Temple's inequality for atoms coupled to cavities on the complete bipartite graph of 3 + 4 sites

The bonds ⟨ij⟩ are 1–4, 1–5, 1–6, 1–7, 2–4, 2–5, 2–6, 2–7, 3–4, 3–5, 3–6, 3–7. N bosonic excitations hop by −Σ t(bᵢ†bⱼ + bⱼ†bᵢ). On sites 4, 5, 6 and 7 a two-level atom holds at most one, at energy δ, and elsewhere a cavity holds any number, at energy 0. Enclose the lowest eigenvalue E₀ for
  (a) N = 3; t = 1; δ = −4
  (b) N = 3; t = 1; δ = −8
  (c) N = 3; t = 3; δ = −4

Bounds on energies and overlaps are rounded outwards (lower ones down, upper ones up). Percentages come from the rounded numbers as printed.

(a) Use the symmetric wavefunction ψ of the N positions, labelled by the sites' occupations. A hop from a site with n bosons then carries a factor n. No off-diagonal element is positive, so by Perron–Frobenius some ground state is nonnegative and has every symmetry. Up to the site permutations (4 5 6 7), (1 2), (1 3) and (4 5), the amplitudes (with their weights) are ψ₁ on 3000000 (3), ψ₂ on 2100000 (18), ψ₃ on 2001000 (36), ψ₄ on 1110000 (6), ψ₅ on 1101000 (72), ψ₆ on 1001100 (108), ψ₇ on 0001110 (24). The weight w counts the configurations that share an amplitude, times N!/Π nᵢ!. H is symmetric for the squared norm Σ wψ², and ⟨H⟩ = Σ wψ(Hψ)/Σ wψ². On the amplitudes, H acts as
  (Hψ)₁ = −12ψ₃
  (Hψ)₂ = −4ψ₃ − 8ψ₅
  (Hψ)₃ = −ψ₁ − 2ψ₂ − 4ψ₃ − 6ψ₆
  (Hψ)₄ = −12ψ₅
  (Hψ)₅ = −2ψ₂ − ψ₄ − 4ψ₅ − 6ψ₆
  (Hψ)₆ = −2ψ₃ − 4ψ₅ − 8ψ₆ − 2ψ₇
  (Hψ)₇ = −9ψ₆ − 12ψ₇

Delete row and column 6. What is left maps (2, 2, 1, 2, 1, 1) to (−12, −12, −10, −12, −10, −12), so none of its levels is below the smallest entry-by-entry ratio of the second vector to the first (Barta). By interlacing, the second level of these equations is at least β = −12. Then ⟨(H − E₀)(H − β)⟩ ≥ 0 gives E₀ ≥ ⟨H⟩ − σ²/(β − ⟨H⟩), for a state of variance σ² with ⟨H⟩ < β (Temple), while E₀ ≤ ⟨H⟩.

ψ = (1, 1, 1, 1, 1, 2, 4) has Hψ = (−12, −12, −19, −12, −19, −30, −66), and
  ⟨ψ|ψ⟩ = 3 + 18 + 36 + 6 + 72 + 432 + 384 = 951
  ⟨ψ|Hψ⟩ = −36 − 216 − 684 − 72 − 1368 − 6480 − 6336 = −15192
  ⟨Hψ|Hψ⟩ = 432 + 2592 + 12996 + 864 + 25992 + 97200 + 104544 = 244620
So ⟨H⟩ = −15192/951 = −5064/317 ≤ −15.9747 and σ² = 244620/951 − (15192/951)² ≈ 2.0309. In terms of the three sums, Temple's bound is (β⟨ψ|Hψ⟩ − ⟨Hψ|Hψ⟩)/(β⟨ψ|ψ⟩ − ⟨ψ|Hψ⟩), so E₀ ≥ [−12·(−15192) − 244620]/[−12·951 + 15192] = −577/35 ≥ −16.4858.

ψ = (2, 2, 3, 2, 3, 5, 11) has Hψ = (−36, −36, −48, −36, −48, −80, −177), and
  ⟨ψ|ψ⟩ = 12 + 72 + 324 + 24 + 648 + 2700 + 2904 = 6684
  ⟨ψ|Hψ⟩ = −216 − 1296 − 5184 − 432 − 10368 − 43200 − 46728 = −107424
  ⟨Hψ|Hψ⟩ = 3888 + 23328 + 82944 + 7776 + 165888 + 691200 + 751896 = 1726920
So ⟨H⟩ = −107424/6684 = −8952/557 ≤ −16.0718 and σ² = 1726920/6684 − (107424/6684)² ≈ 0.0631. Then E₀ ≥ [−12·(−107424) − 1726920]/[−12·6684 + 107424] = −2027/126 ≥ −16.0874. This state's squared overlap with the ground state is at least (β − ⟨H⟩)/(β − E₀) (Eckart), and so by the lower bound at least 0.996.

Hence −16.0874 ≤ E₀ ≤ −16.0718, a gap of 0.38% of the trial energy's depth below the best unsymmetrized configuration (at −12). Numerically (uncertified) E₀ ≈ −16.0760, so the lower bound has 73% of the slack.

(b) Now
  (Hψ)₁ = −12ψ₃
  (Hψ)₂ = −4ψ₃ − 8ψ₅
  (Hψ)₃ = −ψ₁ − 2ψ₂ − 8ψ₃ − 6ψ₆
  (Hψ)₄ = −12ψ₅
  (Hψ)₅ = −2ψ₂ − ψ₄ − 8ψ₅ − 6ψ₆
  (Hψ)₆ = −2ψ₃ − 4ψ₅ − 16ψ₆ − 2ψ₇
  (Hψ)₇ = −9ψ₆ − 24ψ₇

Delete row and column 7. What is left maps (2, 2, 2, 2, 2, 3) to (−24, −24, −40, −24, −40, −60), so β = −20.

ψ = (0, 0, 0, 0, 0, 1, 4) has Hψ = (0, 0, −6, 0, −6, −24, −105), and
  ⟨ψ|ψ⟩ = 108 + 384 = 492
  ⟨ψ|Hψ⟩ = −2592 − 10080 = −12672
  ⟨Hψ|Hψ⟩ = 1296 + 2592 + 62208 + 264600 = 330696
So ⟨H⟩ = −12672/492 = −1056/41 ≤ −25.7560 and σ² = 330696/492 − (12672/492)² ≈ 8.7698. Then E₀ ≥ [−20·(−12672) − 330696]/[−20·492 + 12672] = −3219/118 ≥ −27.2797.

ψ = (0, 0, 1, 0, 1, 3, 12) has Hψ = (−12, −12, −26, −12, −26, −78, −315), and
  ⟨ψ|ψ⟩ = 36 + 72 + 972 + 3456 = 4536
  ⟨ψ|Hψ⟩ = −936 − 1872 − 25272 − 90720 = −118800
  ⟨Hψ|Hψ⟩ = 432 + 2592 + 24336 + 864 + 48672 + 657072 + 2381400 = 3115368
So ⟨H⟩ = −118800/4536 = −550/21 ≤ −26.1904 and σ² = 3115368/4536 − (118800/4536)² ≈ 0.8685. Then E₀ ≥ [−20·(−118800) − 3115368]/[−20·4536 + 118800] = −3423/130 ≥ −26.3308. This state's squared overlap with the ground state is at least 0.977.

Hence −26.3308 ≤ E₀ ≤ −26.1904, a gap of 6.4% of the trial energy's depth below the best unsymmetrized configuration (at −24). Numerically E₀ ≈ −26.2252, so the lower bound has 75% of the slack.

(c) Now
  (Hψ)₁ = −36ψ₃
  (Hψ)₂ = −12ψ₃ − 24ψ₅
  (Hψ)₃ = −3ψ₁ − 6ψ₂ − 4ψ₃ − 18ψ₆
  (Hψ)₄ = −36ψ₅
  (Hψ)₅ = −6ψ₂ − 3ψ₄ − 4ψ₅ − 18ψ₆
  (Hψ)₆ = −6ψ₃ − 12ψ₅ − 8ψ₆ − 6ψ₇
  (Hψ)₇ = −27ψ₆ − 12ψ₇

Delete row and column 6. What is left maps (5, 5, 3, 5, 3, 1) to (−108, −108, −57, −108, −57, −12), so β = −108/5.

ψ = (3, 3, 3, 3, 3, 3, 4) has Hψ = (−108, −108, −93, −108, −93, −102, −129), and
  ⟨ψ|ψ⟩ = 27 + 162 + 324 + 54 + 648 + 972 + 384 = 2571
  ⟨ψ|Hψ⟩ = −972 − 5832 − 10044 − 1944 − 20088 − 33048 − 12384 = −84312
  ⟨Hψ|Hψ⟩ = 34992 + 209952 + 311364 + 69984 + 622728 + 1123632 + 399384 = 2772036
So ⟨H⟩ = −84312/2571 ≤ −32.7934 and σ² = 2772036/2571 − (84312/2571)² ≈ 2.7823. Then E₀ ≥ [−(108/5)·(−84312) − 2772036]/[−(108/5)·2571 + 84312] ≥ −33.0421.

ψ = (12, 12, 11, 12, 11, 12, 16) has Hψ = (−396, −396, −368, −396, −368, −390, −516), and
  ⟨ψ|ψ⟩ = 432 + 2592 + 4356 + 864 + 8712 + 15552 + 6144 = 38652
  ⟨ψ|Hψ⟩ = −14256 − 85536 − 145728 − 28512 − 291456 − 505440 − 198144 = −1269072
  ⟨Hψ|Hψ⟩ = 470448 + 2822688 + 4875264 + 940896 + 9750528 + 16426800 + 6390144 = 41676768
So ⟨H⟩ = −1269072/38652 ≤ −32.8332 and σ² = 41676768/38652 − (1269072/38652)² ≈ 0.2321. Then E₀ ≥ [−(108/5)·(−1269072) − 41676768]/[−(108/5)·38652 + 1269072] ≥ −32.8540. This state's squared overlap with the ground state is at least 0.998.

Hence −32.8540 ≤ E₀ ≤ −32.8332, a gap of 0.10% of the trial energy's depth below the best unsymmetrized configuration (at −12). Numerically E₀ ≈ −32.8437, so the upper bound has 50% of the slack.